Width of the first band of the optical superlattice −1.5 cos 2x + 3 cos 4x − 2.5 cos 6x

An atom on the infinite line has H = −d²/dx² + V with V = −1.5 cos 2x + 3 cos 4x − 2.5 cos 6x, of period π, in recoil units. Bound the width of band 1, counting the lowest as 1.

Bounds are rounded outwards (lower ones down, upper ones up). Percentages, and bounds on the width for this V, come from the printed numbers.

V is even, so by Floquet theory gap n lies between the levels aₙ and bₙ that grow out of cos nx and sin nx. Band 1 runs from a₀ to min(a₁, b₁), and bounding all three as below shows that these are a₀ and a₁. Subdividing the period proves V ≥ v = −4, against −7 from the amplitudes alone.

a₀ is the lowest level among 1, cos 2x, cos 4x, …, where
V × 1 = −1.5 cos 2x + 3 cos 4x − 2.5 cos 6x
V cos 2x = −0.75 + 1.5 cos 2x − 2 cos 4x + 1.5 cos 6x − 1.25 cos 8x
V cos 4x = 1.5 − 2 cos 2x − 0.75 cos 6x + 1.5 cos 8x − 1.25 cos 10x
V cos 6x = −1.25 + 1.5 cos 2x − 0.75 cos 4x − 0.75 cos 8x + 1.5 cos 10x − 1.25 cos 12x
Twice the mean of f(H − E)g, for f and g up to cos 6x, is the matrix

  [−2E, −1.5, 3, −2.5]
  [−1.5, 5.5 − E, −2, 1.5]
  [3, −2, 16 − E, −0.75]
  [−2.5, 1.5, −0.75, 36 − E]

At E = −0.4467 its pivots in Gaussian elimination (exact in sign) are 0.893, 3.43, 3.68 and −0.0143. As one is negative, min–max gives a₀ < −0.4467. On the omitted waves H − E ≥ q² + v − E, where q ≥ 8 is the wave number. So the Schur complement is at least the matrix minus Σ uuᵀ/(q² + v − E), with u each wave's column of couplings. For the lower bound take E = −0.4493:

omitted | u | denominator
cos 8x | (0, −1.25, 1.5, −0.75) | 64 − 4 + 0.4493 = 60.4493
cos 10x | (0, 0, −1.25, 1.5) | 100 − 4 + 0.4493 = 96.4493
cos 12x | (0, 0, 0, −1.25) | 144 − 4 + 0.4493 = 140.4493

The entries that change are
(2, 2): 5.9493 − 1.5625/60.4493 ≈ 5.923452
(2, 3): −2 + 1.875/60.4493 ≈ −1.968982
(2, 4): 1.5 − 0.9375/60.4493 ≈ 1.484491
(3, 3): 16.4493 − 2.25/60.4493 − 1.5625/96.4493 ≈ 16.395879
(3, 4): −0.75 + 1.125/60.4493 + 1.875/96.4493 ≈ −0.711949
(4, 4): 36.4493 − 0.5625/60.4493 − 2.25/96.4493 − 1.5625/140.4493 ≈ 36.405541

The pivots become 0.899, 3.42, 3.68 and 0.0325. As none is negative, a₀ ≥ −0.4493.

a₁ is the lowest level among cos x, cos 3x, cos 5x, …, where
V cos x = −0.75 cos x + 0.75 cos 3x + 0.25 cos 5x − 1.25 cos 7x
V cos 3x = 0.75 cos x − 1.25 cos 3x − 0.75 cos 5x + 1.5 cos 7x − 1.25 cos 9x
V cos 5x = 0.25 cos x − 0.75 cos 3x − 0.75 cos 7x + 1.5 cos 9x − 1.25 cos 11x
V cos 7x = −1.25 cos x + 1.5 cos 3x − 0.75 cos 5x − 0.75 cos 9x + 1.5 cos 11x − 1.25 cos 13x
Up to cos 7x the matrix is

  [0.25 − E, 0.75, 0.25, −1.25]
  [0.75, 7.75 − E, −0.75, 1.5]
  [0.25, −0.75, 25 − E, −0.75]
  [−1.25, 1.5, −0.75, 49 − E]

At E = 0.1322 its pivots are 0.118, 2.84, 22.4 and −0.0599. As one is negative, a₁ < 0.1322. For the lower bound take E = 0.132:

omitted | u | denominator
cos 9x | (0, −1.25, 1.5, −0.75) | 81 − 4 − 0.132 = 76.868
cos 11x | (0, 0, −1.25, 1.5) | 121 − 4 − 0.132 = 116.868
cos 13x | (0, 0, 0, −1.25) | 169 − 4 − 0.132 = 164.868

The entries that change are
(2, 2): 7.618 − 1.5625/76.868 ≈ 7.59767295
(2, 3): −0.75 + 1.875/76.868 ≈ −0.72560753
(2, 4): 1.5 − 0.9375/76.868 ≈ 1.48780377
(3, 3): 24.868 − 2.25/76.868 − 1.5625/116.868 ≈ 24.82535926
(3, 4): −0.75 + 1.125/76.868 + 1.875/116.868 ≈ −0.71932078
(4, 4): 48.868 − 0.5625/76.868 − 2.25/116.868 − 1.5625/164.868 ≈ 48.83195249

The pivots become 0.118, 2.83, 22.4 and 0.00850. As none is negative, a₁ ≥ 0.132.

So 0.5787 ≤ a₁ − a₀ ≤ 0.5815. With other numbers of waves in each sector:

waves | a₀ | a₁ | uncertainty/width | time
1 | [−1.3, 0.1] | [0.09, 0.26] | 270% | 2 ms
2 | [−0.53, −0.19] | [0.126, 0.176] | 67% | 2 ms
3 | [−0.456, −0.388] | [0.128, 0.172] | 19% | 2 ms
4 | [−0.4493, −0.4467] | [0.13200, 0.13216] | 0.47% | 2 ms
5 | [−0.44910, −0.44869] | [0.132010, 0.132049] | 0.077% | 3 ms
6 | [−0.449078, −0.449065] | [0.1320117, 0.1320201] | 0.0037% | 3 ms
7 | [−0.44907748, −0.44907692] | [0.13201198, 0.13201200] | 0.00010% | 2 ms

The width therefore lies in [0.58108890, 0.58108948], about 58% of the free value 1 − 0.

A band's Wannier function is centred on x = 0 if its two edges have the same parity, and on π/2 otherwise (Kohn, Zak). Certified with up to 24 waves, and rounded outwards:

band | bottom | top | centre
1 | a₀ ≥ −0.45 | a₁ ≤ 0.14 | 0
2 | b₁ ≥ 0.91 | b₂ ≤ 2.39 | 0
3 | a₂ ≥ 5.12 | a₃ ≤ 7.74 | 0

Changing one amplitude:

amplitude of cos 6x | width of band 1
2.5 | [0.457, 0.458]
0 | [0.523, 0.524]
−1.25 | [0.553, 0.554]
−2.5 | [0.581, 0.582]
−5 | [0.627, 0.628]
−7.5 | [0.660, 0.661]